The best shape of cluster for the attractive Hubbard model on the square lattice at n = 1

Spin-½ electrons move on an infinite two-dimensional lattice. The bond vectors, in the lattice basis, are (1,0), (0,1). Each site has four bonds.

  H = −Σ_bonds t T_ij + Σ_sites (U/2) q_i²,

with T_ij = Σ_σ (c†_iσ c_jσ + h.c.) and q_i = n_i − 1. Here t = 1 and U = −1. There is n = 1 electron per site, and e is the ground-state energy per site.

Which of these clusters of six sites gives the highest lower bound on e? Sites are named by position, so 10 is the site at (1,0).
  (a) 00 01 02 10 12 20
  (b) 00 01 02 11 20 21
  (c) 02 10 11 12 13 21
  (d) 02 10 11 12 13 22
  (e) 01 02 10 11 12 20
  (f) 00 01 02 10 11 20
  (g) 00 01 02 10 11 21
  (h) 01 02 10 11 12 21
  (i) 00 01 02 10 11 12

Bounds are rounded outwards (lower ones down, upper ones up). Gaps come from the printed numbers.

Averaging a ground state over the lattice's symmetries keeps its energy and gives equivalent terms equal means. So if a cluster operator h has the same total coefficient, for each type of term, as one cell of H, then e = ⟨h⟩, which is at least the lowest level λ of h over all sectors of particle number and Sᶻ. Particle–hole symmetry makes a chemical potential unnecessary. A cluster's means refer to the lowest state of h, or to a mixture if there are several. A cell has two bonds, so with the sites numbered as listed, equal weights are:
cluster | bonds | shape | weight of a bond | of a site
(a) | 12 14 23 35 46 | path | 2/5 | 1/6
(b) | 12 23 24 46 56 | tree | 2/5 | 1/6
(c) | 14 23 34 36 45 | tree | 2/5 | 1/6
(d) | 14 23 34 45 46 | tree | 2/5 | 1/6
(e) | 12 14 25 34 36 45 | 4-ring, two dangling sites | 1/3 | 1/6
(f) | 12 14 23 25 45 46 | 4-ring, two dangling sites | 1/3 | 1/6
(g) | 12 14 23 25 45 56 | 4-ring, two dangling sites | 1/3 | 1/6
(h) | 12 14 25 34 45 46 | 4-ring, two dangling sites | 1/3 | 1/6
(i) | 12 14 23 25 36 45 56 | two 4-rings | 2/7 | 1/6

Upper bounds come from trial states. Uncorrelated sites, filled at random so as to minimize just the on-site terms, have energy −0.5. A Hartree–Fock state with no appreciable local spins and about equal densities on all sites gives e ≤ −1.8710. Separate strips holding 7/8 of the bonds, in matrix-product states of bond dimension 50, give e ≤ −1.7109. A gap is the distance from a lower bound to −1.8710, relative to the energy −0.5 + 1.8710 = 1.3710 gained over the uncorrelated sites.

N lists the particle numbers in one optimal mixture, with uncertified probabilities.
cluster | equal weights | optimized weights | gap | N | seconds
(a) | −3.0550 | −2.9251 | 77% | 6 | 0.3
(b) | −2.7626 | −2.5729 | 51% | 3 (0.021), 4 (0.254), 5 (0.103), 6 (0.245), 7 (0.103), 8 (0.254), 9 (0.020) | 0.5
(c) | −2.7010 | −2.5707 | 51% | 4 (0.117), 5 (0.187), 6 (0.393), 7 (0.186), 8 (0.117) | 0.2
(d) | −2.6404 | −2.2656 | 29% | 2 (0.01), 3 (0.02), 4 (0.15), 5 (0.19), 6 (0.26), 7 (0.19), 8 (0.15), 9 (0.02), 10 (0.01) | 0.6
(e) | −2.4968 | −2.3008 | 31% | 4 (0.005), 5 (0.101), 6 (0.788), 7 (0.101), 8 (0.005) | 0.6
(f) | −2.4591 | −2.2811 | 30% | 4 (0.196), 5 (0.151), 6 (0.306), 7 (0.151), 8 (0.196) | 0.3
(g) | −2.6648 | −2.2969 | 31% | 6 | 0.4
(h) | −2.4094 | −2.2656 | 29% | 4 (0.173), 5 (0.281), 6 (0.092), 7 (0.281), 8 (0.173) | 0.4
(i) | −2.4499 | −2.2867 | 30% | 6 | 0.2

Clusters (d) and (h) tie for best after optimization, while with equal weights (h) is best. More bonds do not settle it: (i) has 7, against 5 in (d). Reweighting helps (d) most, by 0.3748.

The weights of (a) round to
  h = −0.67 T_12 − (T_14 + T_23)/2 − 0.33(T_35 + T_46)/2 − 0.31(q_1² + q_2²)/2 − 0.17(q_3² + q_4²)/2 − 0.02(q_5² + q_6²)/2.
With 0, 1, 2, … electrons the lowest levels are about −0.50, −1.31, −2.21, −2.49, −2.82, −2.87, −2.925, −2.87, −2.82, −2.49, −2.21, −1.31, −0.50. The proved minimum gives e ≥ −2.9251.

For (d), h is the sum over rows of the coefficient times the average of the operators.
operators | equal share | mean at equal shares (uncertified) | optimized coefficient, rounded
T_ij, total −2:
  T_14, T_45, T_46 | 3/5 | 1.08 | −1.5
  T_23 | 1/5 | 1.87 | 0
  T_34 | 1/5 | 0.69 | −0.5
q_i², total −0.5:
  q_1², q_5², q_6² | 1/2 | 0.75 | 0
  q_2² | 1/6 | 0.55 | 0
  q_3² | 1/6 | 0.54 | 0
  q_4² | 1/6 | 0.52 | −0.5
The levels are about −0.50, −1.28, −2.266, −2.266, −2.266, −2.266, −2.266, −2.266, −2.266, −2.266, −2.266, −1.28, −0.50. The proved minimum gives e ≥ −2.2656. Equal weights let ⟨T_23⟩ exceed ⟨T_34⟩ by 1.18, and the optimum brings both to about 0.99. Site 2 ends up unused.

The gap 0.3946 of (d) splits among the terms of H by the difference of their uncertified means:
term | coefficient per site | mean in the bound | in the best trial state | part of the gap
T_ij | −2 | 0.9923 | 0.8105 | 0.364
q_i² | −0.5 | 0.5620 | 0.5000 | 0.031

Two shapes can share H, each adding its own λ. Pairing (d) with (a), (b), (c), (e), (f), (g), (h) or (i) gains nothing at this precision.

Result: −2.2656 ≤ e ≤ −1.8710, a gap of 29%. The lower bound comes from cluster (d), as worked above.

With U tripled, the optimized bounds become (a) −3.4930, (b) −3.1782, (c) −3.1600, (d) −2.8861, (e) −2.9697, (f) −2.9284, (g) −2.9465, (h) −2.8858 and (i) −2.9288, so now (h) is best.